Linear HeHHe⁴⁺ along a magnetic field of 2.4e8 T

Nuclei of charges 2, 1 and 2 are fixed on the z axis at −1, 0 and 1, at distances r₁, r₂ and r₃ from the electron. In atomic units the nonrelativistic electron has H = ½(p + A)² − 500 − 2/r₁ − 1/r₂ − 2/r₃, with A = 500(−y, x, 0), so B = 1000, and the lowest Landau level is at 0. In the 3D continuum, enclose E, the second level with L_z = −3.

Bounds, including those on constants and percentages, are rounded outwards (lower ones down, upper ones up), as are the least and greatest depths. Gaps and percentages come from the printed numbers.

The Landau level n costs 1000n. Let Vₙ(z) be the attraction's element between levels 0 and n. A unit charge at the origin has V₀ = √500·[(15 − 18ζ² + 12ζ⁴ − 8ζ⁶)g + 30ζ − 16ζ³ + 8ζ⁵]/48, with ζ = √500·|z| and g = √π exp(ζ²) erfc ζ. That peaks at (5/16)√(500π) ≤ 12.39, where (Vₙ/V₀)² = 1/16, 9/640 and 5/1024 for n = 1, 2, 3, and falls as 1/|z| − 0.004/|z|³. On n ≥ 1, a computed matrix norm gives 1/r ≤ 0.43n√B, so the attraction uses at most 5·0.43/√1000 ≤ 0.068 of those levels' cost. Completing the square on them puts E between the second levels of the 1D wells V₀ (of all the nuclei) and
  W = V₀ + Y/0.932,  Y = Σ Vₙχₙ over all n ≥ 1.
Freezing z gives χₙ = Vₙ/(1000n), and Schur's test allows the smoothed χₙ = (1000n + ½p_z²)⁻¹Vₙ. The table's Y is summed from unrounded Vₙ.
z | axial attraction | V₀ | V₁ | V₂ | frozen Y | smoothed Y
0 | ∞ | 16.4 | 3.10 | 1.5 | 0.011 | 0.0095
0.5 | 7.33 | 7.24 | 0.0465 | 8.1e-4 | 2.2e-6 | 2.2e-6
1 | ∞ | 26.8 | 6.20 | 2.9 | 0.044 | 0.038
1.0225 | 90.9 | 25.6 | 5.40 | 2.3 | 0.033 | 0.030
1.045 | 46.4 | 23.1 | 3.94 | 1.4 | 0.017 | 0.017
1.09 | 24.1 | 18.0 | 1.83 | 0.42 | 0.0034 | 0.0039
1.18 | 12.9 | 11.7 | 0.469 | 0.048 | 2.2e-4 | 2.5e-4
1.45 | 5.95 | 5.86 | 0.0418 | 8.9e-4 | 1.7e-6 | 1.8e-6
2.8 | 1.99 | 1.99 | 8.46e-4 | 1.1e-6 | 7.2e-10 | 7.2e-10

The nodes of u″ = −q²u, q² = 2(depth + ε), count the levels below ε. Take ε = −15.8 with the frozen W's greatest depth in each step, and ε = −10.7 with V₀'s least. Start from u(0) = 0, by symmetry, and carry q and u′/u unrounded.
z | greatest | q | final u′/u | least | q | final u′/u
0 to 0.72 | 16.4 | 1.10 | 1.09 | 7.13 | 2.67i | 2.79
0.72 to 0.83 | 12.8 | 2.45i | 1.55 | 9.33 | 1.66i | 2.37
0.83 to 0.89 | 16.5 | 1.18 | 1.34 | 12.7 | 2.00 | 1.86
0.89 to 0.93 | 20.4 | 3.03 | 0.922 | 16.4 | 3.38 | 1.30
0.93 to 0.97 | 25 | 4.29 | 0.173 | 20.3 | 4.38 | 0.502
0.97 to 1.03 | 26.9 | 4.71 | −1.18 | 24.8 | 5.31 | −1.21
1.03 to 1.07 | 24.9 | 4.27 | −2.01 | 20.1 | 4.34 | −2.07
1.07 to 1.11 | 20.2 | 2.97 | −2.58 | 16.1 | 3.29 | −2.74
1.11 to 1.17 | 16.2 | 0.894 | −3.11 | 12.2 | 1.73 | −3.49
1.17 to 1.28 | 12.3 | 2.65i | −3.53 | 8.44 | 2.13i | −4.82
Beyond 1.28 the depths 8.47 and 0 add a node if u′/u < −3.83 and −4.63. With 0 and 1 nodes in z > 0, −15.8 ≤ E ≤ −10.7.

With fine steps, and χ₁ to χ_N smoothed and used in the trial f(z)(|0⟩ + Σχₙ|n⟩):
N | lower | upper | gap/binding | seconds
0 | −12.8204 | −12.8107 | 0.076% | 0.8
1 | −12.8198 | −12.8176 | 0.017% | 0.8
3 | −12.8198 | −12.8183 | 0.012% | 0.8
10 | −12.8198 | −12.8183 | 0.012% | 0.8
40 | −12.8198 | −12.8183 | 0.012% | 0.8
Relative gaps use the electron's binding energy at the best upper bound, 12.8183, or about 349 eV. The adiabatic approximation, which keeps V₀ alone, has its level between −12.8114 and −12.8107. So the fine steps account for a gap of at most 0.0055%, and that approximation misses between 0.053% and 0.071% of the binding.

The adiabatic state has ⟨V₀⟩ ≈ 15.9 and √⟨z²⟩ ≈ 1.01 (uncertified), and rms distance from the axis √(8/1000) ≈ 0.0894.

At spacing R the nuclei repel with 6/R:
R | E from | to | total from | to
0.25 | −13.924 | −13.921 | 10.076 | 10.079
0.5 | −14.395 | −14.392 | −2.395 | −2.392
0.75 | −13.495 | −13.493 | −5.495 | −5.493
1 | −12.820 | −12.818 | −6.820 | −6.818
1.5 | −12.109 | −12.107 | −8.109 | −8.107
2 | −11.764 | −11.762 | −8.764 | −8.762
4 | −11.257 | −11.255 | −9.757 | −9.755
These points don't bracket a minimum. A lone He⁺ with L_z = −3 has its lowest level between −10.756 and −10.754, below every total here.